The lowest band of a two-dimensional electron in a reversing magnetic field

H = −∂²/∂x² + (−i∂/∂y − A(x))² acts in the continuum plane. The field B = A′ is −2 for x < 0, −0.5 for 0 < x < 0.5 and 1 for x > 0.5, and A(0) = 0. Enclose E, the bottom of the spectrum.

Bounds are rounded outwards (lower ones down, upper ones up), and the least values of G and the parabolas' minima are rounded down. Gaps come from the printed numbers.

Here A = −2x, −½x and x − 0.75 in turn. For ψ = e^(iky)f(x), the potential for f is (A − k)², with lowest level E(k). The commutator of the two velocities gives H ≥ −B ≥ −1. Dropping the field altogether gives 0.

From above, take f = 21 + 8x − 4x² on −1.5 < x < 3.5, and 0 elsewhere.
x | ∫f² | ∫f′² | ∫Af² | ∫A²f²
−1.5 to 0 | 1359/5 | 312 | 4563/20 | 10287/35
0 to 0.5 | 3859/15 | 56/3 | −8057/240 | 9587/1680
0.5 to 3.5 | 5688/5 | 336 | 4302/5 | 78957/70
The best k is ⟨A⟩ ≈ 0.6330, with energy 0.4000 + 0.8565 − 0.4007, so E ≤ 0.856.

At k = 0.5, for any continuous F, expanding ∫(f′ + Ff)² ≥ 0 bounds E(k) by the least of G = F′ − F² + (A − 0.5)².
x | F | G | least
below −0.5 | −0.2 + 1.6x | 1.81 + 2.64x + 1.44x² | 0.600
−0.5 to −0.25 | −0.32 + 1.36x | 1.5076 + 2.8704x + 2.1504x² | 0.610
−0.25 to 0 | −0.4 + 1.04x | 1.13 + 2.832x + 2.9184x² | 0.604
0 to 0.25 | −0.4 + 0.52x | 0.61 + 0.916x − 0.0204x² | 0.610
0.25 to 0.5 | −0.35 + 0.32x | 0.4475 + 0.724x + 0.1476x² | 0.637
0.5 to 0.75 | −0.37 + 0.36x | 1.7856 − 2.2336x + 0.8704x² | 0.600
0.75 to 1 | −0.52 + 0.56x | 1.8521 − 1.9176x + 0.6864x² | 0.620
1 to 1.25 | −0.6 + 0.64x | 1.8425 − 1.732x + 0.5904x² | 0.600
1.25 to 1.5 | −0.65 + 0.68x | 1.82 − 1.616x + 0.5376x² | 0.605
1.5 to 1.75 | −0.65 + 0.68x | 1.82 − 1.616x + 0.5376x² | 0.605
1.75 to 2 | −0.65 + 0.68x | 1.82 − 1.616x + 0.5376x² | 0.638
2 to 2.25 | −0.41 + 0.56x | 1.9544 − 2.0408x + 0.6864x² | 0.618
2.25 to 2.5 | 0.04 + 0.36x | 1.9209 − 2.5288x + 0.8704x² | 0.637
above 2.5 | −1.56 + x | 0.1289 + 0.62x | 1.678
So E(0.5) ≥ 0.600, against an uncertified estimate of 0.735.

Outside −4.25 ≤ k ≤ 4, |A − k| ≥ 4 for 0 ≤ x ≤ 0.5. Any zero of A − k then has 2.5 magnetic lengths of uniform field on each side. Cut out with Neumann ends, that oscillator starts above 0.98|B|, and the potential is higher everywhere else, so E(k) ≥ 0.98. In between, E(k) − k² is a minimum of functions linear in k, so it's concave and lies above its chords. Fine step potentials bound E(k) at each node:
k | E(k) ≥ | parabola below E back to the last node (rounded) | its minimum
−4.25 | 19.828 | – | –
0 | 0.872 | k² − 0.2102k + 0.8720 | 0.872 at 0
0.4 | 0.736 | k² − 0.7400k + 0.8720 | 0.735 at 0.37
0.5 | 0.735 | k² − 0.9100k + 0.9400 | 0.732 at 0.46
0.6 | 0.744 | k² − 1.0100k + 0.9900 | 0.734 at 0.51
1 | 0.848 | k² − 1.3400k + 1.1880 | 0.739 at 0.67
1.7 | 0.988 | k² − 2.5000k + 2.3480 | 0.785 at 1.25
2.5 | 0.999 | k² − 4.1863k + 5.2146 | 0.833 at 2.09
3.2 | 0.999 | k² − 5.7000k + 8.9990 | 0.876 at 2.85
4 | 0.999 | k² − 7.2000k + 13.7990 | 0.839 at 3.60
The weakest stretch, 0.4 to 0.5, gives E ≥ 0.732.

Finite elements at k = 0.465 give E ≤ 0.734589. Adding nodes where the bound is weakest, with each E(k) bounded to five places:
nodes | weakest k | lower | gap/max abs(B) | seconds
2 | 1.02 | −8.0 | 4.4 | 1
4 | 0.18 | 0.18 | 0.28 | 2
7 | 0.51 | 0.61 | 0.062 | 3
11 | 0.47 | 0.73439 | 1.0e-4 | 4
13 | 0.47 | 0.734505 | 4.2e-5 | 4
With 13 nodes, the parabolas stay above the unrounded upper bound outside [0.45, 0.5], so any minimizing k lies there.

At k = 0.465, ⟨x⟩ ≈ 0.82, ⟨(A − k)²⟩ ≈ 0.347 and E″ ≈ 1.1, and the regions hold 0.17065, 0.18494 and 0.64441 of the state (uncertified). The band dips at least 0.265 below the bulk Landau level 1.